Magnetization steps of spins 1/2 on a tetrahedron with a site inserted in each edge

All 10 sites have spin s = 1/2. H = Σ J Sᵢ·Sⱼ over 12 bonds:
J = 1 on 1–5, 1–6, 1–7, 2–5, 2–8, 2–9, 3–6, 3–8, 3–10, 4–7, 4–9, 4–10
Bound the lowest energy E(S) of each total spin. With M the total Sᶻ, which M are provably the ground state's in H − hM?

Bounds on E(S) are rounded outwards (lower ones down, upper ones up). Gaps, steps and percentages come from the printed numbers.

The polarized state has E(5) = 12×0.25 = 3. A magnon Σ uᵢS⁻ᵢ lowers this by ε if εuᵢ = Σⱼ J sⱼ(uᵢ − uⱼ). Here Σⱼ J sⱼ is 1.5 on {1,2,3,4} and 1 on {5…10}, which leads to ε(ε − 1/2)³(ε − 1)²(ε − 2)³(ε − 5/2) = 0. The largest ε is 2.5. Magnons are bosons whose hard cores and SᶻSᶻ repulsion (J > 0) only raise the energy, so E(5 − k) ≥ 3 − 2.5k, and ε is the saturation field. A mode with this ε has u = 3 on {1,2,3,4} and −2 on {5…10}.

For S = 2, split H − (18/7)M into solvable pieces and their symmetry images, whose minima add up to a lower bound. S(A) sums the spins on the sites A, and a ⊗ b → c gives the sizes of two spins and of their sum. M′ is a piece's own M:
  (3/7) S₁·S₅ − (3/7)M′ is least at 1/2 ⊗ 1/2 → 0: (3/7)×(−3/4) − (3/7)×0 = −9/28; likewise S₁·S₆, S₁·S₇, S₂·S₅, S₂·S₈, S₂·S₉, S₃·S₆, S₃·S₈, S₃·S₁₀, S₄·S₇, S₄·S₉ and S₄·S₁₀
  (2/7) S₁·S(5,6) − (3/7)M′ is least at 1/2 ⊗ 1 → 1/2: (2/7)×(−1) − (3/7)×(1/2) = −1/2 [12 images]
Bonds in several pieces get their full J: 3/7 + 2×2/7 = 1 on 1–5 (and bonds equivalent by symmetry). The pieces' fields total 6×3/7 = 18/7 on every site. The sum is −12×9/28 − 12×1/2 = −69/7, so at M = S, E(S) ≥ −69/7 + (18/7)S.

A moment bound minimizes ⟨H⟩ requiring only ⟨O†O⟩ ≥ 0 for spin polynomials O of a given degree (at degree 3, scalars and vectors on connected sites), and that S² acts as S(S+1) in the moments used. From degree 2 it also uses two facts about a sector's lowest state: ⟨[H, Sᵢ·Sⱼ×Sₖ]⟩ = 0, and ⟨[O, [H, O]]⟩ ≥ 0 for O = Σ c Sᵢ·Sⱼ. At S = 2 the sizes are 5 (<0.1 s), 42 (<0.1 s) and 88 (<0.1 s) moments. Certified bounds on E(S), with the pieces retuned for each S:
S | multiplets | magnons ≥ | pieces ≥ | degree 1 ≥ | degree 2 ≥ | degree 3 ≥ | trial ≤
4 | 9 | 0.500 | 0.428 | −4.751 | 0.499 | 0.499 | 0.500
3 | 35 | −2.000 | −2.143 | −6.751 | −1.807 | −1.746 | −1.732
2 | 75 | −4.500 | −4.715 | −8.251 | −3.650 | −3.612 | −3.590
1 | 90 | −7.000 | −5.000 | −8.571 | −4.740 | −4.732 | −4.725
0 | 42 | −9.500 | −5.000 | −6.689 | −4.155 | −3.979 | −3.882

Relative to the spectrum's width, about 3 + 4.725 = 7.725, the worst gaps to the trial energies are 73% for magnons (at S = 0), 15% for pieces (at S = 2), 68% for degree 1 (at S = 4), 3.5% for degree 2 (at S = 0) and 1.3% for degree 3 (at S = 0).

M = S is lowest wherever its trial energy − hS is below the lower bound − hS′ of every other spin S′. That proves these steps below saturation:
  M = 1 between h = 0 and −3.612 + 4.725 = 1.113
  M = 2 between h = −3.59 + 4.732 = 1.142 and −1.746 + 3.59 = 1.844
  M = 3 between h = −1.732 + 3.612 = 1.88 and 0.5 + 1.732 = 2.232
  M = 4 between h = 0.5 + 1.746 = 2.246 and 3 − 0.5 = 2.5
The widest of these, at 1/5 of the full M, spans 45% of the saturation field. With the upper and lower bounds swapped, the same test shows that S = 0 is never lowest at any h ≥ 0. The graph is bipartite, so Lieb–Mattis gives S = 1 at h = 0 without any numerics.